34 spin-polarized electrons in a three-dimensional parabolic dot

N = 34 spin-polarized electrons have H = Σ½(pᵢ² + rᵢ²) + ΣV(rᵢⱼ) on ℝ³, in oscillator units, with V = 1/r for each of 561 pair distances r. This is Hooke's atom with ω = 1 in atomic units. E is the ground-state energy.

Bounds are rounded outwards (lower ones down, upper ones up), and the constants in the tangent and Onsager bounds in the safe direction. Gaps come from the printed numbers.

Filling shells gives 1 × 1.5 + 3 × 2.5 + 6 × 3.5 + 10 × 4.5 + 14 × 5.5 = 152 for V = 0, of which 150.5 is internal. Keeping fractions x of the internal kinetic energy and y of the trap leaves 150.5√(xy).

Tangent: convexity in r² gives 1/r ≥ 3/(2 × 3.8) − r²/(2 × 3.8³). Over 561 pairs that uses 34 × 1/3.8³ ≤ 0.61963 of the trap, so E ≥ 1.5 + 150.5√0.38037 + 841.5/3.8, at least 315.76.

Pairs: give them 0.1 of the kinetic energy and 0.65 of the trap, as 0.2p²/34 + 0.65r²/68 + 1/r each. Its levels are certified to be at least 0.4150 in odd states. So E ≥ 1.5 + 150.5√(0.9 × 0.35) + 561 × 0.4150 ≥ 318.78. Giving them everything, as Hall and Post do, yields 296.92.

Onsager: centre a countercharge 34 on the centre of mass, ρ = 0, filling a ball of radius 3.75. Its potential is at least 51(1 − ρ²/42.1875)/3.75, and its self-energy is 693.6/3.75. Spreading each electron in a ball of radius 3.75/∛34 costs at most 0.9∛34/3.75. As field energy is positive, ΣV + 0.64475 × ½Σρᵢ² ≥ 1 × (277.440 − 26.436) up to rounding, so E ≥ 1.5 + 150.5√0.35525 + 251.004, at least 342.20.

From above, average the C(15, 14) determinants of least quanta at internal frequency Ω. By relative quanta q, with 1/r in units of √(Ω/2π):
q | pairs | ⟨1/r⟩ | product
1 | 2913/16 | 4/3 | 242.750
3 | 3445/16 | 1 | 215.313
5 | 2051/16 | 5/6 | 106.823
7 | 567/16 | 35/48 | 25.840
The sum is 590.726, so the energy is 1.5 + 75.25(Ω + 1/Ω) + 235.666√Ω, and Ω = 0.57 gives E ≤ 354.34.

Relative to the shift 354.34 − 152, the gaps are 19% for the tangent, 18% for pairs and 6.0% for Onsager, so 342.20 ≤ E ≤ 354.34.

For other N:
N | free | tangent point | tangent bound | radius | Onsager | Ω | upper
17 | 61.5 | 3.25 | 106.89 | 3.2 | 112.10 | 0.66 | 117.17
33 | 146.5 | 3.8 | 301.46 | 3.7 | 326.24 | 0.58 | 337.97
35 | 157.5 | 3.85 | 330.32 | 3.75 | 358.48 | 0.57 | 371.00
68 | 384 | 4.6 | 954.31 | 4.5 | 1063.47 | 0.48 | 1092.78